IMS localization for a quartic double well

(a) A particle on the line has H = −d²/dx² + V with V = x⁴/4 − 9x²/8 + x (ħ²/2m = 1). E₀ is its lowest energy. Bound E₀ from below by treating each well separately.
(b) As in (a), with V = x⁴/4 − 25x²/8 + x.
(c) As in (a), with V = x⁴/4 − 9x²/2 + x.

Bounds are rounded outwards (lower ones down, upper ones up), and the cost α′² is rounded up. Gaps and percentages come from the rounded numbers as printed.

(a) Let J₊ = sin α and J₋ = cos α, where α rises linearly from 0 to π/2 across |x| < L. Then H = ΣJ(H − α′²)J. On each piece, −d²/dx² ≥ W′ − W² can use its own W; put U = V + W′ − W². With L = 1, the cost inside is α′² = π²/16 < 5/8.

Left piece. W = −5x²/12 + x/8 + 11/12 gives U = 11x⁴/144 + 5x³/48 − 217x²/576 − x/16 − 103/144. For x = −1 − t with t ≥ 0, U = 11t⁴/144 + 29t³/144 − 133t²/576 − 67t/96 − 203/192, and
  U + 7/4 = (t − 1)²(11t²/144 + 17t/48 + 5/192) + (3/8)(t − 4/3)² ≥ 0
For |x| ≤ 1,
  U + 17/16 = (x + 1)(1 − x)[(1 − x)(11x/144 + 13/72) + 23/192] + (x/24 + 3/64) ≥ 0
The piece's bound is min(−7/4, −17/16 − 5/8) = −7/4.

Right piece. W = −x²/2 + x/2 + 1/2 gives U = x³/2 − 7x²/8 − x/2 + 1/4. For x = 1 + t with t ≥ 0, U = t³/2 + 5t²/8 − 3t/4 − 5/8, and
  U + 7/8 = t³/2 + 5t²/8 − 3t/4 + 1/4 = (9/16)(t − 2/3)² + t³/2 + t²/16 ≥ 0
For |x| ≤ 1,
  U + 5/8 = x³/2 − 7x²/8 − x/2 + 7/8 = (x + 1)(1 − x)(7/8 − x/2) ≥ 0
The piece's bound is min(−7/8, −5/8 − 5/8) = −5/4. Hence E₀ ≥ −7/4 = −1.75.

Upper bound. The mean energy of any trial state is at least E₀. Take ψ = φ = e^(−3(x + 3/2)²/4), so that ψ′/φ = −3x/2 − 9/4. Averaging over the normalized φ², x is Gaussian with mean −3/2 and variance 1/3, so ⟨x⟩ = −3/2, ⟨x²⟩ = 31/12 and ⟨x⁴⟩ = 475/48. Then
  kinetic = ⟨9x²/4 + 27x/4 + 81/16⟩ = 93/16 − 81/8 + 81/16 = 3/4
  potential = ⟨x⁴/4 − 9x²/8 + x⟩ = 475/192 − 93/32 − 3/2 = −371/192
and E₀ ≤ 3/4 − 371/192 = −227/192 < −1.18.

So −1.75 ≤ E₀ ≤ −1.18, a gap of 36% of the zero-point energy (1.60). Numerically (uncertified) E₀ ≈ −1.261. On the same scale the lower bound misses it by 31%, and the upper by 5.1%. One quadratic W for the whole line would reach about −1.27 (uncertified), so localizing gains nothing here.

(b) With L = 1, the cost inside is α′² = π²/16 < 5/8.

Left piece. W = −x²/2 − x/16 + 47/16 gives U = −x³/16 − 49x²/256 + 47x/128 − 2225/256. For x = −1 − t with t ≥ 0, U = t³/16 − t²/256 − 9t/16 − 147/16, and
  U + 197/20 = t³/16 − t²/256 − 9t/16 + 53/80 = (t − 7/4)²(t/16 + 315/1472) + (5/5888)(t − 29/10)² ≥ 0
For |x| ≤ 1,
  U + 147/16 = −x³/16 − 49x²/256 + 47x/128 + 127/256 = (x + 1)[(1 − x)(x/16 + 49/256) + 39/128] ≥ 0
The piece's bound is min(−197/20, −147/16 − 5/8) = −197/20.

Right piece. W = 0 gives U = x⁴/4 − 25x²/8 + x. For x = 1 + t with t ≥ 0, U = t⁴/4 + t³ − 13t²/8 − 17t/4 − 15/8, and
  U + 59/8 = t⁴/4 + t³ − 13t²/8 − 17t/4 + 11/2 = (t − 3/2)²(t²/4 + 7t/4 + 87/112) + (16/7)(t − 41/32)² ≥ 0
For |x| ≤ 1,
  U + 31/8 = x⁴/4 − 25x²/8 + x + 31/8 = (x + 1)[(1 − x)[(1/4)(x + 1)(1 − x) + 21/8] + 1] ≥ 0
The piece's bound is min(−59/8, −31/8 − 5/8) = −59/8. Hence E₀ ≥ −197/20 = −9.85.

Upper bound. Take ψ = φ = e^(−5(x + 5/2)²/4), so that ψ′/φ = −5x/2 − 25/4. Averaging over the normalized φ², x is Gaussian with mean −5/2 and variance 1/5, so ⟨x⟩ = −5/2, ⟨x²⟩ = 129/20 and ⟨x⁴⟩ = 18673/400. Then
  kinetic = ⟨25x²/4 + 125x/4 + 625/16⟩ = 645/16 − 625/8 + 625/16 = 5/4
  potential = ⟨x⁴/4 − 25x²/8 + x⟩ = 18673/1600 − 645/32 − 5/2 = −17577/1600
and E₀ ≤ 5/4 − 17577/1600 = −15577/1600 < −9.735.

So −9.850 ≤ E₀ ≤ −9.735, a gap of 4.5% of the zero-point energy (2.54). Numerically (uncertified) E₀ ≈ −9.7656. On the same scale the lower bound misses it by 3.3%, and the upper by 1.2%. One quadratic W for the whole line would reach about −9.766 (uncertified), so localizing gains nothing here.

(c) With L = 1, the cost inside is α′² = π²/16 < 5/8.

Left piece. W = −x²/2 − x/25 + 219/50 gives U = −x³/25 − 76x²/625 + 219x/625 − 48061/2500. For x = −1 − t with t ≥ 0, U = t³/25 − t²/625 − 296t/625 − 49141/2500, and
  U + 2029/100 = t³/25 − t²/625 − 296t/625 + 396/625 = (t − 2)²(t/25 + 99/625) ≥ 0
For |x| ≤ 1,
  U + 983/50 = −x³/25 − 76x²/625 + 219x/625 + 1089/2500 = (x + 1)[(1 − x)(x/25 + 76/625) + 194/625] + 9/2500 ≥ 0
The piece's bound is min(−2029/100, −983/50 − 5/8) = −2029/100.

Right piece. W = x/2 − 2 gives U = x⁴/4 − 19x²/4 + 3x − 7/2. For x = 1 + t with t ≥ 0, U = t⁴/4 + t³ − 13t²/4 − 11t/2 − 5, and
  U + 18 = t⁴/4 + t³ − 13t²/4 − 11t/2 + 13 = (t − 2)²(t²/4 + 15t/8 + 13/4) + t³/8 ≥ 0
For |x| ≤ 1,
  U + 11 = x⁴/4 − 19x²/4 + 3x + 15/2 = (x + 1)[(1 − x)[(1/4)(x + 1)(1 − x) + 17/4] + 3] ≥ 0
The piece's bound is min(−18, −11 − 5/8) = −18. Hence E₀ ≥ −2029/100 = −20.29.

Upper bound. Take ψ = φ = e^(−3(x + 3)²/2), so that ψ′/φ = −3x − 9. Averaging over the normalized φ², x is Gaussian with mean −3 and variance 1/6, so ⟨x⟩ = −3, ⟨x²⟩ = 55/6 and ⟨x⁴⟩ = 1081/12. Then
  kinetic = ⟨9x² + 54x + 81⟩ = 165/2 − 162 + 81 = 3/2
  potential = ⟨x⁴/4 − 9x²/2 + x⟩ = 1081/48 − 165/4 − 3 = −1043/48
and E₀ ≤ 3/2 − 1043/48 = −971/48 < −20.229.

So −20.290 ≤ E₀ ≤ −20.229, a gap of 2.0% of the zero-point energy (3.03). Numerically (uncertified) E₀ ≈ −20.2500. On the same scale the lower bound misses it by 1.3%, and the upper by 0.69%. One quadratic W for the whole line would reach about −20.250 (uncertified), so localizing gains nothing here.